Free energy of the Potts lattice gas on the square lattice

The infinite square lattice has a site at each integer (x,y). Bonds join sites that differ by (1,0) or (0,1). Each site is empty (0, with n = 0) or holds a particle a, b or c (n = 1). sᵢⱼ is 1 for two particles of the same species and otherwise 0. The Boltzmann weight has a factor 2^sᵢⱼ for each bond. Bound κ = lim Z^(1/N), where Z sums these weights on a rectangle of N sites with free boundaries. The free energy per site is −kT ln κ.

Bounds are rounded outwards (lower ones down, upper ones up). Gaps and percentages come from the printed numbers.

Let λₙ and μₙ be the growth factors of Z per row on an open strip and on a cylinder, with rows of n sites. Building Z column by column instead uses a matrix S that is symmetric, because the weights are mirror symmetric. It is also positive semidefinite, by Schur's product theorem, since the matrix of weights along a bond of a row is. Rayleigh's principle for S, with half of a strip as trial vector, gives κ^(n−m) ≥ λₙ/λₘ for any m < n, and tr Sⁿ gives κⁿ ≤ μₙ (Calkin–Wilf).

Each growth factor is the top eigenvalue of a transfer matrix T. Rows equivalent under spatial symmetry, exchanging b with c or exchanging a with b form one class. Entry (i, j) sums the weights of all rows of class j that can follow one of class i.

Strip of 1, on 0, a: T = [1 3; 1 4], so λ₁ = (5 + √21)/2 ≈ 4.7913.
Strip of 2, on 00, 0a, aa, ab: T = [1 6 6 6; 1 7 8 8; 1 8 12 10; 1 8 10 11] has the characteristic factor x³ − 30x² + 47x − 2, so λ₂ ≈ 28.344.
Cylinder of 2, joined both ways round, on 00, 0a, aa, ab: T = [1 6 12 6; 1 7 16 8; 1 8 24 10; 1 8 20 11] has the characteristic factor x³ − 42x² + 93x − 4, so μ₂ ≈ 39.657.
Strip of 3, on 000, 00a, 0a0, 0aa, 0ab, a0a, a0b, aaa, aab, aba, abc: T = [1 6 3 12 12 3 6 12 24 6 6; 1 7 3 14 14 4 8 16 32 8 8; 1 6 4 16 16 3 6 16 32 8 8; 1 7 4 20 18 4 8 24 44 10 10; 1 7 4 18 19 4 8 20 42 11 11; 1 8 3 16 16 6 10 24 40 12 10; 1 8 3 16 16 5 11 20 44 10 11; 1 8 4 24 20 6 10 40 56 14 12; 1 8 4 22 21 5 11 28 60 13 14; 1 8 4 20 22 6 10 28 52 17 14; 1 8 4 20 22 5 11 24 56 14 16] maps (17, 22, 22, 29, 28, 28, 28, 38, 36, 35, 35) to (2891, 3691, 3721, 4875, 4691, 4741, 4698, 6431, 6124, 5946, 5903), so 4691/28 ≤ λ₃ ≤ 6124/36. Numerically, λ₃ ≈ 169.13.
Cylinder of 3, on 000, 00a, 0aa, 0ab, aaa, aab, abc: T = [1 9 18 18 24 36 6; 1 10 22 22 32 48 8; 1 11 28 26 48 64 10; 1 11 26 27 40 64 11; 1 12 36 30 80 84 12; 1 12 32 32 56 86 14; 1 12 30 33 48 84 16] maps (24, 31, 41, 39, 57, 51, 49) to (5241, 6758, 9017, 8567, 12474, 11220, 10717), so 6758/31 ≤ μ₃ ≤ 11220/51. Numerically, μ₃ ≈ 219.45.

Each eigenvalue lies between a Rayleigh quotient and the largest ratio (Tv)ᵢ/vᵢ of a positive vector (Collatz–Wielandt), and what follows uses those enclosures unrounded, or the exact values. The table takes the best m, and gives the least gap so far in ln κ over the estimated entropy, Δ ≈ 1.2 per site.
n | m | κ ≥ | κ ≤ | gap/Δ | time
2 | 1 | 5.9158 | 6.2975 | 5.2% | <0.01 s
3 | 2 | 5.9670 | 6.0319 | 0.90% | <0.01 s
4 | 3 | 5.9691 | 5.9836 | 0.20% | 0.01 s
5 | 4 | 5.9692 | 5.9730 | 0.053% | 0.03 s
6 | 5 | 5.96928 | 5.97029 | 0.014% | 0.1 s
7 | 6 | 5.96929 | 5.96958 | 0.0040% | 0.5 s
8 | 7 | 5.969290 | 5.969375 | 0.0012% | 2 s
9 | 8 | 5.969290 | 5.969317 | 0.00038% | 10 s

Altogether 1.7866279 ≤ ln κ ≤ 1.7866326. Averaging each interaction independently, like Pauling, gives κ ≈ 4 × (19/16)² = 5.6406, whose logarithm lies 4.7% of Δ below the lower bound.